Which solvable potential comes closest to the soft-core Coulomb potential?

In the continuum in three dimensions, H = −½∇² + V(r) in atomic units, with V(r) = −1/√(r² + 25). With n radial nodes, bound the levels (n = 0, ℓ = 0), (n = 0, ℓ = 2), (n = 1, ℓ = 1) and (n = 2, ℓ = 0) by pointwise comparison with solvable potentials. Errors, in brackets, are relative to the binding energy.

Bounds are rounded outwards (lower ones down, upper ones up). Errors and the gap come from the printed numbers.

Let U be V plus the centrifugal term. If U − W ≥ c everywhere, min–max puts each level above c plus W's level, and U − W ≤ c puts it below. Each c is proved in interval arithmetic, for rounded parameters. Only some of the forms tried are listed. On each side the last is the best, leaving aside any that barely improves on a simpler one. Errors are measured from the middle of the node count's interval.

For n = 0, ℓ = 0, U = −1/√(r² + 25), and a validated node count gives −0.10709 < E < −0.10708.
- The Coulomb form, W = ½[s(s − 1)/r² − b/r], has the level ½[−b²/(2n + 2s)²]. With s = 1 and b = 0.499: W = −0.2495/r and U − W ≥ −0.0939, tightest at r ≈ 4.1. Adding ½[−(0.499/2)²] ≈ −0.03113 gives E ≥ −0.126 (18%).
- The Pöschl–Teller form, W = ½[α²s(s − 1)/sinh²(αr) − α²b(b + 1) sech²(αr)], has the level ½[−α²(b − s − 2n)²] if b > s + 2n. With α = 0.16, s = 0.99 and b = 2.64: W = −0.00012672/sinh²(0.16r) − 0.12300288 sech²(0.16r) and U − W ≥ −0.07341, tightest at r ≈ 1.8 and 7.1. Adding ½[−(0.16·1.65)²] ≈ −0.03485 gives E ≥ −0.1083 (1.1%).
- From below, the search found no gain from moving s away from 1 in the Coulomb form.
- The oscillator form, W = ½[s(s − 1)/r² + b²r²], has the level ½[b(4n + 2s + 1)]. With s = 1 and b = 0.0492: W = 0.00121032r² and U − W ≤ −0.17114, tightest at r ≈ 5.5. Adding ½[0.0492·3] ≈ 0.07380 gives E ≤ −0.0973 (9.1%).
- Pöschl–Teller, with α = 0.1, s = 1 and b = 5.52: W = −0.179952 sech²(0.1r) and U − W ≤ 0.00034, tightest at r ≈ 5.5 and ∞. Adding ½[−(0.1·4.52)²] ≈ −0.10215 gives E ≤ −0.1018 (4.9%).
- From above, the search found no gain from moving s away from 1 in the oscillator form.
The gap is 6.1%. This is how far the two best curves lie from U:
r | 1.4 | 2.9 | 5.2 | 8.2 | 12
probability inside r | 2% | 15% | 50% | 85% | 98%
Pöschl–Teller, below | 0.0003 | 0.0009 | 0.0008 | 0.0003 | 0.0066
Pöschl–Teller, above | 0.0165 | 0.0077 | 0.0001 | 0.0065 | 0.0224

For n = 0, ℓ = 2, U = −1/√(r² + 25) + 3/r², and a validated node count gives −0.043258 < E < −0.043257.
- Coulomb, with s = 3 and b = 1.55: W = 3/r² − 0.775/r and U − W ≥ −0.01236, tightest at r ≈ 12. Adding ½[−(1.55/6)²] ≈ −0.03337 gives E ≥ −0.0458 (5.9%).
- Pöschl–Teller, with α = 0.083, s = 2.51 and b = 4.29: W = 0.01305499945/sinh²(0.083r) − 0.07816982745 sech²(0.083r) and U − W ≥ −0.033011, tightest at r ≈ 7.6 and 16. Adding ½[−(0.083·1.78)²] ≈ −0.010914 gives E ≥ −0.04393 (1.6%).
- Oscillator, with s = 3 and b = 0.0164: W = 3/r² + 0.00013448r² and U − W ≤ −0.09346, tightest at r ≈ 15. Adding ½[0.0164·7] ≈ 0.05740 gives E ≤ −0.0360 (17%).
- Pöschl–Teller, with α = 0.056, s = 3 and b = 7.99: W = 0.009408/sinh²(0.056r) − 0.1126295968 sech²(0.056r) and U − W ≤ 0.00012, tightest at r ≈ 13 and ∞. Adding ½[−(0.056·4.99)²] ≈ −0.03904 gives E ≤ −0.0389 (10%).
- Kratzer, with s = 3.72 and b = 2.25: W = 5.0592/r² − 1.125/r and U − W ≤ 0.002619, tightest at r ≈ 17. Adding ½[−(2.25/7.44)²] ≈ −0.0457287 gives E ≤ −0.04310 (0.36%).

For n = 1, ℓ = 1, U = −1/√(r² + 25) + 1/r², and a validated node count gives −0.037361 < E < −0.037360.
- Coulomb, with s = 2 and b = 1.55: W = 1/r² − 0.775/r and U − W ≥ −0.01236, tightest at r ≈ 12. Adding ½[−(1.55/6)²] ≈ −0.03337 gives E ≥ −0.0458 (23%).
- Pöschl–Teller, with α = 0.085, s = 1.69 and b = 4.99: W = 0.00421253625/sinh²(0.085r) − 0.10797798625 sech²(0.085r) and U − W ≥ −0.03312, tightest at r ≈ 4.6 and 20. Adding ½[−(0.085·1.3)²] ≈ −0.00611 gives E ≥ −0.0393 (5.2%).
- Pöschl–Teller, with α = 0.043, s = 2 and b = 9.46: W = 0.001849/sinh²(0.043r) − 0.0914807542 sech²(0.043r) and U − W ≤ 0.00003, tightest at r ≈ 17 and ∞. Adding ½[−(0.043·5.46)²] ≈ −0.02756 gives E ≤ −0.0275 (26%).
- Kratzer, with s = 2.97 and b = 2.2: W = 2.92545/r² − 1.1/r and U − W ≤ 0.001833, tightest at r ≈ 5.7. Adding ½[−(2.2/7.94)²] ≈ −0.038386 gives E ≤ −0.03655 (2.2%).
- The trigonometric Rosen–Morse form, W = ½[s(s − 1)α²/sin²(αr) − bα cot(αr)], has the level ½[−b²/(2n + 2s)² + α²(n + s)²] inside a wall at π/α. With α = 0.018, s = 2.88 and b = 2.07: W = 0.0008771328/sin²(0.018r) − 0.01863 cot(0.018r) and U − W ≤ −0.00356, tightest at r ≈ 5.0 and 21. Adding ½[0.06984² − (2.07/7.76)²] ≈ −0.0331397 gives E ≤ −0.03669 (1.8%).

For n = 2, ℓ = 0, U = −1/√(r² + 25), and a validated node count gives −0.03088 < E < −0.03087.
- Coulomb, with s = 1 and b = 1.55: W = −0.775/r and U − W ≥ −0.01236, tightest at r ≈ 12. Adding ½[−(1.55/6)²] ≈ −0.03337 gives E ≥ −0.0458 (48%).
- Pöschl–Teller, with α = 0.085, s = 0.88 and b = 5.88: W = −0.00038148/sinh²(0.085r) − 0.14614152 sech²(0.085r) and U − W ≥ −0.03122, tightest at r ≈ 2.3 and 24. Adding ½[−(0.085·1)²] ≈ −0.00361 gives E ≥ −0.0349 (13%).
- Oscillator, with s = 1 and b = 0.00542: W = 0.0000146882r² and U − W ≤ −0.04591, tightest at r ≈ 32. Adding ½[0.00542·11] ≈ 0.02981 gives E ≤ −0.0161 (48%).
- Pöschl–Teller, with α = 0.032, s = 1 and b = 11.2: W = −0.06995968 sech²(0.032r) and U − W ≤ 0.00001, tightest at r ≈ 24 and ∞. Adding ½[−(0.032·6.2)²] ≈ −0.01968 gives E ≤ −0.0196 (37%).
- Kratzer, with s = 2.46 and b = 2.14: W = 1.7958/r² − 1.07/r and U − W ≤ 0.00083, tightest at r ≈ 5.0 and 37. Adding ½[−(2.14/8.92)²] ≈ −0.02878 gives E ≤ −0.0279 (9.6%).

By these comparisons, the step from (n = 0, ℓ = 2) up to (n = 1, ℓ = 1) is between 0.0038 and 0.0073, which proves their order.